The mixture A₄BC in a one-dimensional trap, with contact forces

Four bosons A of mass 3, one particle B of mass 1 and one particle C of mass 1 move in ℝ, each with p²/2m + ½mx² (ħ = ω = 1). A pair at distance r has V = 0 for AA, V = −2δ(r) for AB, V = −3δ(r) for AC and V = −2δ(r) for BC. E is the ground-state energy.

Bounds, including those on the pairs' levels, are rounded outwards (lower ones down, upper ones up). The gap and percentages come from the printed numbers.

The total mass is 12 + 1 + 1 = 14. Post's identity makes H − 1/2 a sum of pair terms ½wp² + ½kr² + V, with k = mm′/14 and w = (m + m′)²/(14mm′). For gδ(r) the lowest level is η√(wk), where 2Γ(¾ − η/2)/Γ(¼ − η/2) = −γ and γ = g/(w³k)^¼.
pair | number | k | w | √(wk) | γ | η | level ≥
AA | 6 | 9/14 | 2/7 | 0.42857 | 0 | 0.50000 | 0.2142
AB | 4 | 3/14 | 8/21 | 0.285714 | −6.0621778 | −18.368206 | −5.2481
AC | 4 | 3/14 | 8/21 | 0.285714 | −9.0932667 | −41.340727 | −11.8117
BC | 1 | 1/14 | 2/7 | 0.142857 | −9.8994949 | −48.997449 | −6.9997
So E ≥ 0.5 + 6 × 0.2142 − 4 × 5.2481 − 4 × 11.8117 − 6.9997 = −73.4537.

The internal kinetic energy of A₄ can be reshared, since any normalized mix of pᵢ − P/N, pⱼ − P′/N′ and two species' relative momentum is conjugate to r, with P and P′ their total momenta. A share s from N bosons of total mass M gives like pairs w = 4s/M, and n unlike pairs √w = Σ√(s(N − 1)²/Mn) + √((M + M′)²/14MM′n). A gives 0.002 (was 6/7) to AA, 0.317 (was 1/14) to AB and 0.681 (was 1/14) to AC (20 ms to optimize).
pair | w, rounded down | √(wk) | γ | η | level ≥
AA | 0.002 × 1/3 ≥ 0.00066666 | 0.02070 | 0 | 0.5000 | 0.0103
AB | [√(0.317 × 3/16) + √(169/672)]² ≥ 0.55544 | 0.3450 | −4.56882 | −10.4251 | −3.5967
AC | [√(0.681 × 3/16) + √(169/672)]² ≥ 0.73757 | 0.397556 | −5.5401372 | −15.338430 | −6.0979
BC | 2/7 ≥ 0.28571 | 0.142856 | −9.8996063 | −48.998552 | −6.9998
Now E ≥ 0.5 + 6 × 0.0103 − 4 × 3.5967 − 4 × 6.0979 − 6.9998 = −45.2164.

From above take exp(−½Σar²), with a = 6.3 for AA, 6.3 for AB, 8.7 for AC and 3.7 for BC. A pair has ⟨r²⟩ = (1/2)R and ⟨δ⟩ = 1/√(πR), where R is its resistance in a network of conductances a. Modes within A have stiffness 4 × 6.3 + 1 × 6.3 + 1 × 8.7 = 40.2. Energies are rounded up.
pair | R | (1/4)a(1/m + 1/m′) | (1/4)kR | ⟨V⟩ | all such pairs
AA | 2/40.2 ≈ 0.04975 | 1.0500 | 0.0080 | 0 | 6.3480
AB | (3/4)/40.2 + 1/28.544 ≈ 0.05369 | 2.1000 | 0.0029 | −4.8697 | −11.0672
AC | (3/4)/40.2 + 1/38.0263 ≈ 0.04495431 | 2.9000 | 0.0025 | −7.9828 | −20.3212
BC | 1/18.316 ≈ 0.054597 | 1.8500 | 0.0010 | −4.8291 | −2.9781
With the centre of mass, E ≤ −27.5185.

So −45.2164 ≤ E ≤ −27.5185. The gap 17.6979 is 31% of the trial state's Σ|⟨V⟩| = 56.2, and resharing closed 61% of Post's. Gaussians of the unrounded widths overshoot the reshared levels by totals of 0.0063 for AA, 5.2649 for AB, 8.8775 for AC and 3.4800 for BC, leaving 0.0692 for the trial state's extra kinetic energy and rounding.

Changing only AB gives:
V for AB | A's share to AB | Post | reshared | upper
2δ(r) | 0.002 | −50.944 | −25.748 | −9.318
−δ(r) | 0.098 | −57.681 | −32.940 | −18.930
−4δ(r) | 0.631 | −136.460 | −82.036 | −51.640